The 4fδ level of LiHe⁴⁺ at R = 1.5 bohr

An electron in ℝ³ has H = −½Δ − 3/r_A − 2/r_B in atomic units, with A and B fixed 1.5 apart. In ξ = (r_A+r_B)/1.5 and η = (r_B−r_A)/1.5, 4fδ has axial angular momentum m = 2, no node in ξ and one node in η. We enclose the 4fδ eigenvalue E.

Bounds are rounded outwards (lower ones down, upper ones up). Gaps and percentages come from the printed numbers, unless stated otherwise.

At R = 0 the level is the 4f state of charge 5, at −25/32. 3dδ and 4fδ never cross, so at large R they end at −1/2 (n = 3 on A) and −9/32 (n = 4 on A), 4fδ with parabolic numbers n₁ = 0, n₂ = 1. The united-atom series −25/32 estimates −0.7813, without proof.

With E = −(8/9)p², 2r_Ar_B(H−E) splits into
X = −∂(ξ²−1)∂ + 4/(ξ²−1) + p²(ξ²−1) − 7.5ξ on ξ > 1 and Y = −∂(1−η²)∂ + 4/(1−η²) + p²(1−η²) − 1.5η on |η| < 1.
Let α be X's lowest eigenvalue, and β Y's second. Both grow with p, and they cancel at the p of 4fδ. So any p and λ with α ≥ λ ≥ −β prove E ≥ −(8/9)p², and the reverse inequalities prove the reverse.

For a lower bound take p = 0.94 and λ = −12.5, and put ν = 7.5/2p = 375/94 and x = 1.88(ξ−1). Expand in Laguerre functions, f = x e^(−x/2) Σ cₖLₖ⁽²⁾(x), whose squared norms go as the binomials C(k+2,2). X is the diagonal 3.76(k+3/2) − ν(ν−1) − 7.5, plus D†D with D = x d/dx + x/2 − 281/94, minus 3.76/(x+3.76). D†D is a sum of squares that link neighbouring k. The last term is −1 plus more squares, since f²x/(x+3.76) is the minimum of (f−d)² + xd²/3.76 over a second series d with coefficients dₖ. Dropping the squares that reach k ≥ 3 can only lower X + 12.5. It leaves a diagonal tail ≥ 8.99 and this form, exact in the proof and rounded here:
−2.286c₀² + 4.423c₁² + 31.41c₂² + (1.989c₀ + 3c₁)² + 3(0.9894c₁ + 4c₂)² + (c₀ − d₀)² + 3(c₁ − d₁)² + 6(c₂ − d₂)² + 0.7979(d₀ − d₁)² + 3.191(d₁ − d₂)².
Gaussian elimination, here and below on the exact form, gives the pivots 1.80 (d₀), 2.12 (c₀), 6.54 (d₁), 2.06 (c₁), 7.28 (d₂), 16.7 (c₂). Each negative one counts an eigenvalue under λ, and with no negative pivot, α ≥ −12.5.

On series Σ (2l+1)uₗPₗ⁽²⁾(η) of associated Legendre functions, Y − 12.5 has the form Σ C(l+2,4)[(2l+1)(l²+l−14)uₗ² + 1.5(l+3)(uₗ−uₗ₊₁)² + 0.8836(l+3)(l+4)(uₗ−uₗ₊₂)²/(2l+3)]. Dropping the squares that reach l ≥ 7 leaves a tail ≥ 42 and this symmetric 5×5 band matrix:
l | diagonal | to l+1 | to l+2 | pivot
2 | −28.71 | −7.5 | −3.787 | −28.7
3 | 3.117 | −45 | −20.62 | 5.08
4 | 1084 | −157.5 | −67.47 | 703
5 | 6758 | −420 | – | 6513
6 | 25967 | – | – | 25930
With one negative pivot, β ≥ 12.5 and E ≥ −(8/9)(0.94)² ≥ −0.7855.

For an upper bound keep every square, but set the coefficients with k ≥ 3 or l ≥ 7 to zero, which can only raise α and β. At p = 0.935, λ = −12.6 and ν = 750/187, X + 12.6 gives
−2.365c₀² + 4.125c₁² + 30.69c₂² + (2.011c₀ + 3c₁)² + 3(1.011c₁ + 4c₂)² + 6(0.01070c₂)² + (c₀ − d₀)² + 3(c₁ − d₁)² + 6(c₂ − d₂)² + 0.8021(d₀ − d₁)² + 3.209(d₁ − d₂)² + 8.021d₂²,
which is about −1.4 at (d₀, c₀, d₁, c₁, d₂, c₂) = (8, 16, −2, −6, 0, 1), so α < −12.6. Y − 12.6 gives Σ C(l+2,4)[(2l+1)(l²+l−14.1)uₗ² + 1.5(l+3)(uₗ−uₗ₊₁)² + 0.874225(l+3)(l+4)(uₗ−uₗ₊₂)²/(2l+3)]:
l | diagonal | to l+1 | to l+2 | pivot
2 | −29.25 | −7.5 | −3.747 | −29.3
3 | −0.6014 | −45 | −20.40 | 1.32
4 | 1070 | −157.5 | −66.76 | −398
5 | 6889 | −420 | – | 8337
6 | 27188 | – | – | 27190
With 2 negative pivots, β < 12.6 and E < −0.7770.

Keeping N Laguerre and L Legendre terms, and tuning p, gives these bounds on E. The spreads are the distances between the two bounds on α, and on β, at the true p.
N | L | α spread | β spread | lower | upper | gap/(−E) | time
0 | 0 | – | – | −1.05 | none | – | 5 ms
2 | 3 | 0.3 | 0.6 | −0.821 | −0.769 | 6.7% | 6 ms
3 | 5 | 6×10⁻⁷ | 8×10⁻⁵ | −0.7786824 | −0.7786782 | 0.00054% | 6 ms
3 | 7 | 6×10⁻⁷ | 2×10⁻⁹ | −0.778678316 | −0.778678285 | 4.0×10⁻⁶% | 6 ms
The first row, with no squares, solves 6p + 3.75/p − 14.0625/p² = −2. With long cuts but one whole group of squares omitted, the bound is −0.876 without D†D (12% too low), −0.867 without 1.5(1−η) (11% too low), −0.813 without p²(1−η²) (4.4% too low) and −0.809 without the differences of the dₖ (3.9% too low). The estimate −0.7813 was 0.34% too low.

Uncertified, the eigenfunctions of X and Y for 4fδ have ⟨ξ⟩ = 3.913, ⟨ξ²⟩ = 17.18, ⟨η⟩ = −0.003 and ⟨η²⟩ = 0.335. So ⟨1/r_A⟩ = (4/3)(3.913 − 0.003)/(17.18 − 0.335) = 0.309, ⟨1/r_B⟩ = (4/3)(3.913 + 0.003)/(17.18 − 0.335) = 0.310. Their unrounded values give ⟨−½Δ⟩ = 0.769 and, by the virial theorem, dE/dR = 0.0061.

Going through the united atom's n = 4 shell, cuts that reach a gap of 0.01% before rounding give:
level | ξ, η nodes | p | N | L | E
4sσ | 3, 0 | 0.82 | 7 | 5 | [−0.60325, −0.60322]
4pσ | 2, 1 | 0.95 | 4 | 5 | [−0.80909, −0.80902]
4pπ | 2, 0 | 0.87 | 5 | 4 | [−0.66829, −0.66825]
4dσ | 1, 2 | 1.0 | 4 | 6 | [−0.91267, −0.91257]
4dπ | 1, 1 | 0.95 | 4 | 5 | [−0.79392, −0.79385]
4dδ | 1, 0 | 0.90 | 4 | 4 | [−0.71718, −0.71716]
4fσ | 0, 3 | 0.96 | 4 | 7 | [−0.81972, −0.81970]
4fπ | 0, 2 | 0.95 | 4 | 6 | [−0.80642, −0.80640]
4fδ | 0, 1 | 0.94 | 3 | 5 | [−0.77869, −0.77867]
4fφ | 0, 0 | 0.92 | 3 | 4 | [−0.74609, −0.74606]
This proves 4dσ < 4fσ < 4pσ < 4fπ < 4dπ < 4fδ < 4fφ < 4dδ < 4pπ < 4sσ.